Coupled CH₃ tops in 2-propanethiol

In 2-propanethiol (SMILES CC(C)S), with the dihedral H–C–S–H near 180°, top 1 is a CH₃ on C and top 2 a CH₃ on C. Let φᵢ be top i's angle from the potential's minimum, right-handed about the bond that points out to it. With pᵢ = −i∂/∂φᵢ, yᵢ = 1 − cos 3φᵢ and sᵢ = sin 3φᵢ, the model on the torus is, in cm⁻¹,

H = 5.43p₁² + 5.43p₂² − 0.08p₁p₂ + 705y₁ + 705y₂ + 69y₁y₂ − 83s₁s₂.

The potential was fitted to MP2/def2-TZVP energies of relaxed structures (rms error 10 cm⁻¹), and the kinetic terms come from the moments of inertia; the rounded numbers define H. Each pᵢ is conserved modulo 3. Let E(σ₁,σ₂) be the lowest level with pᵢ ≡ σᵢ, and bound E(0,0), E(1,0), E(1,1) and E(1,−1) well enough to order them. All claims are about this model, not about experiment.

Bounds, including derived ones and the separated tops' levels, are rounded outwards (lower ones down, upper ones up), unless marked ≈. The percentage comes from the printed numbers.

First separate the tops, using −0.08p₁p₂ ≥ −0.04(p₁² + p₂²), 69y₁y₂ ≥ 0 and −83s₁s₂ ≥ −41.5(s₁² + s₂²). Then H ≥ h₁ + h₂, with h₁ = 5.39p₁² + 705y₁ − 41.5s₁² and h₂ the same for top 2. Plane waves with a bounded tail give their two lowest levels from below: h₁ has 120.846 and 358.158 for σ = 0, and 120.846 and 358.158 for σ = ±1. The sum of the two tops' lowest levels bounds a sector's lowest level. The smaller sum with one top excited, β, bounds its next level.

In every sector the separable bound is 241.692, and β = 479.004.

Against the upper bound E(0,0) ≤ 256.529670 found below, this is 14.8 too low (5.8% of E(0,0), in 300 ms), whereas the product state closest to the last Ritz vector below gives E(0,0) ≤ 256.84, 0.31 higher. Switching on one coupling at a time (uncertified), −0.08p₁p₂ moves the level by −0.0017 and leaves a slack of 0.92; 69y₁y₂ moves the level by 0.59 and leaves a slack of 0.60; −83s₁s₂ moves the level by −0.36 and leaves a slack of 13.

In waves with pᵢ = σᵢ + 3kᵢ, the diagonal is the kinetic energy plus 1479, and the elements for a step in (p₁, p₂) are −387 for ±(3, 0), −387 for ±(0, 3), 38 for ±(3, 3) and −3.5 for ±(3, −3). Keep |kᵢ| ≤ M. The Ritz vector's mean and variance, evaluated exactly, go into Temple's inequality with β. In the table it first beats the separable bound at M = 4, where it is 256.752 − 366.78/(479.004 − 256.752) ≈ 255.10 for E(0,0). Differences between sectors are taken before the levels' bounds are rounded.

M | E(0,0) | E(1,0) − E(0,0) | E(1,1) − E(1,−1) | time
1 | [−9355, 467] | [−15149, 9825] | [−32512, 33497] | 10 ms
2 | [142, 292] | [−153, 152] | [−161, 161] | 10 ms
3 | [240, 261] | [−22, 21] | [−25, 25] | 30 ms
4 | [255.1, 256.8] | [−2.0, 1.8] | [−2.4, 2.4] | 40 ms
5 | [256.465, 256.537] | [−0.10, 0.08] | [−0.13, 0.13] | 70 ms
6 | [256.5280, 256.5299] | [−0.0026, 0.0019] | [−0.0035, 0.0035] | 100 ms
7 | [256.529644, 256.529671] | [−4.1×10⁻⁵, 2.9×10⁻⁵] | [−6×10⁻⁵, 6×10⁻⁵] | 100 ms
8 | [256.529668, 256.529670] | [0.78×10⁻⁶, 1.47×10⁻⁶] | [−7×10⁻⁷, 7×10⁻⁷] | 300 ms
9 | [256.529669, 256.529670] | [1.2108×10⁻⁶, 1.2154×10⁻⁶] | [−4.5×10⁻⁹, 4.5×10⁻⁹] | 200 ms
10 | [256.529669, 256.529670] | [1.2137×10⁻⁶, 1.2138×10⁻⁶] | [−2.2×10⁻¹¹, 2.2×10⁻¹¹] | 300 ms
11 | [256.529669, 256.529670] | [1.2137×10⁻⁶, 1.2138×10⁻⁶] | [−8×10⁻¹⁴, 7×10⁻¹⁴] | 300 ms
12 | [256.529669, 256.529670] | [1.2137×10⁻⁶, 1.2138×10⁻⁶] | [−4.94×10⁻¹⁵, −4.59×10⁻¹⁵] | 600 ms
13 | [256.529669, 256.529670] | [1.2137×10⁻⁶, 1.2138×10⁻⁶] | [−4.7626×10⁻¹⁵, −4.7619×10⁻¹⁵] | 600 ms

The sign of E(1,0) − E(0,0) is fixed at M = 8 and the sign of E(1,1) − E(1,−1) is fixed at M = 12. The last row's bounds also put E(1,1) − E(1,0) in [1.2137×10⁻⁶, 1.2138×10⁻⁶], so the order in 2-propanethiol is E(0,0) < E(1,0) < E(1,1) < E(1,−1). The splitting E(1,0) − E(0,0) is 36.385 to 36.389 kHz. For independent tops the splittings would add; here the mean of E(1,±1) departs from that by an amount in [1.29×10⁻¹⁴, 1.30×10⁻¹⁴]. Alone, and uncertified, −0.08p₁p₂ would make E(1,1) − E(1,−1) equal to −3.4×10⁻¹⁵, and −83s₁s₂ to 2.2×10⁻¹⁶.

Gaps and ratios use the printed bounds unless stated. Intermediate decimals and uncertified values are each rounded from full precision. The conclusions use the row M = 13.